Lowest level of a dodecomino with repulsive and attractive walls

A B · ·
C D E F
G H I ·
J K L ·

In the union of these 12 unit squares, a particle has the energy ∫|∇ψ|² + ∮αψ², so that ∂ψ/∂n + αψ = 0 on the boundary. Here α = −1.5 along the bottom of JKL, the right of B and the right of IL; and α = 5 on every other wall. Bound the lowest eigenvalue λ, in the continuum, and decide its sign. Which shared edges matter most to the lower bound?

Bounds are rounded outwards (lower ones down, upper ones up). Gaps and losses come from the printed numbers.

A constant ψ gives λ ≤ (5×10 − 1.5×6)/12 = 41/12. Along a straight run of squares, the energy per unit probability is at least the lowest level of an interval with the same length and end coefficients.

direction | runs | length | α at the ends | level ≥
along x | AB | 2 | −1.5, 5 | −2.2379
along x | CDEF | 4 | 5, 5 | 0.5104
along x | GHI, JKL | 3 | −1.5, 5 | −2.2495
along y | ACGJ, BDHK | 4 | −1.5, 5 | −2.2500
along y | EIL | 3 | −1.5, 5 | −2.2495
along y | F | 1 | 5, 5 | 5.2187

No square's two runs are cheaper than G's, so slicing gives λ ≥ −4.4995.

From above, try a piecewise bilinear ψ with these corner values:

 0  0  0  ·  ·
 0  0  0  0  0
 0  0  0  0  0
 0  0  1  4  ·
 0  1  4 19  ·

Summed over A to L, ∫|∇ψ|² = (0 + 0 + 0 + 0 + 0 + 0 + 0 + 4 + 60 + 4 + 52 + 1116)/6 = 206 and ∫ψ² = (0 + 0 + 0 + 0 + 0 + 0 + 0 + 4 + 84 + 4 + 106 + 2286)/36 = 69. The integral of ψ² is 944/3 where α = −1.5 and 0 where α = 5. So λ ≤ −266/69 ≤ −3.855.

Hersch's method gives each shared edge its own number p, and adds p∫ψ² over that edge to the energy on one side and −p∫ψ² on the other, which changes nothing in total. Each square then separates into intervals with these Robin coefficients at their ends (α at walls), and λ is at least the lowest square's level. The table gives each interval's two coefficients and its ground state, with rounded constants and coordinates measured within the square, and adds up the exact levels, each rounded down.

square | x ends: ground state | y ends: ground state | level ≥
A | (5, −1.75): sinh(1.69x + 0.35) | (−1.4, 5): sinh(1.28(1−y) + 0.26) | −2.8641 − 1.6291 = −4.4932
B | (1.75, −1.5): sinh(1.49x + 1.3) | (−1.59, 5): sinh(1.51(1−y) + 0.31) | −2.2131 − 2.2761 = −4.4892
C | (5, −1.55): sinh(1.46x + 0.30) | (−1.52, 1.4): cosh(1.53(1−y) + 1.6) | −2.1354 − 2.3294 = −4.4648
D | (1.55, −1.68): cosh(1.68x + 1.6) | (−1.3, 1.59): sinh(1.28(1−y) + 1.1) | −2.8387 − 1.6340 = −4.4727
E | (1.68, 3.11): sin(1.80(1−x) + 0.52) | (−2.78, 5): sinh(2.77(1−y) + 0.63) | 3.2330 − 7.6940 = −4.4610
F | (−3.11, 5): sinh(3.11(1−x) + 0.73) | (5, 5): sin(2.28y + 0.43) | −9.6541 + 5.2187 = −4.4354
G | (5, −1.59): sinh(1.51x + 0.31) | (−1.49, 1.52): sinh(1.49(1−y) + 2.3) | −2.2761 − 2.2154 = −4.4915
H | (1.59, −1.45): sinh(1.44x + 1.5) | (−1.54, 1.3): cosh(1.55(1−y) + 1.2) | −2.0797 − 2.4096 = −4.4893
I | (1.45, −1.5): cosh(1.50x + 2.0) | (−1.54, 2.78): sinh(1.49(1−y) + 0.60) | −2.2580 − 2.2321 = −4.4901
J | (5, −1.58): sinh(1.50x + 0.31) | (−1.5, 1.49): cosh(1.50(1−y) + 2.8) | −2.2407 − 2.2516 = −4.4923
K | (1.58, −1.5): sinh(1.50x + 1.8) | (−1.5, 1.54): sinh(1.50(1−y) + 2.1) | −2.2377 − 2.2438 = −4.4815
L | (1.5, −1.5): exp(1.5x) | (−1.5, 1.54): sinh(1.50(1−y) + 2.1) | −2.2500 − 2.2438 = −4.4938

Hence λ ≥ −4.4938, set by L. Subdividing tightens this. Each row below uses the optimal p on its grid for the lower bound, and Rayleigh–Ritz with piecewise biquadratic functions for the upper one. The best trial state's kinetic energy is 4.55. Graded parts grow as 1:3:5:… from both ends.

parts per side | numbers p | functions | lower | upper | gap/kinetic energy | time
1 | 16 | 65 | −4.4931 | −4.4623 | 0.68% | 10 ms
2 equal | 80 | 225 | −4.4919 | −4.4874 | 0.099% | 20 ms
4 graded | 352 | 833 | −4.4908 | −4.4896 | 0.026% | 40 ms
8 graded | 1472 | 3201 | −4.49032 | −4.49009 | 0.0051% | 0.1 s
16 graded | 6016 | 12545 | −4.490198 | −4.490146 | 0.0011% | 0.6 s

The attraction pulls λ below zero, which the bilinear trial state is the first to prove.

The undivided squares give −4.494 with optimal p. Here one edge at a time is held at p = 0, a plain Neumann cut, and the others are re-optimized.

edge | size of its best p | λ ≥ | loss
I–L | 1.54 | −4.856 | 0.362
K–L | 1.50 | −4.852 | 0.358
E–I | 2.79 | −4.520 | 0.026
J–K | 1.58 | −4.514 | 0.020
H–K | 1.54 | −4.507 | 0.013
H–I | 1.45 | −4.505 | 0.011
E–F | 3.12 | −4.495 | 0.001
D–E | 1.68 | −4.495 | 0.001
G–H or B–D | 1.59 | −4.494 | <0.001
G–J | 1.49 | −4.494 | <0.001
D–H | 1.31 | −4.494 | <0.001
C–D | 1.55 | −4.494 | <0.001
C–G | 1.53 | −4.494 | <0.001
A–B | 1.75 | −4.494 | <0.001

No other edge costs more than the last row. The largest p, 3.12 at E–F, isn't the most needed: its two squares hold <0.1% of the best trial state, and those of I–L hold 95%.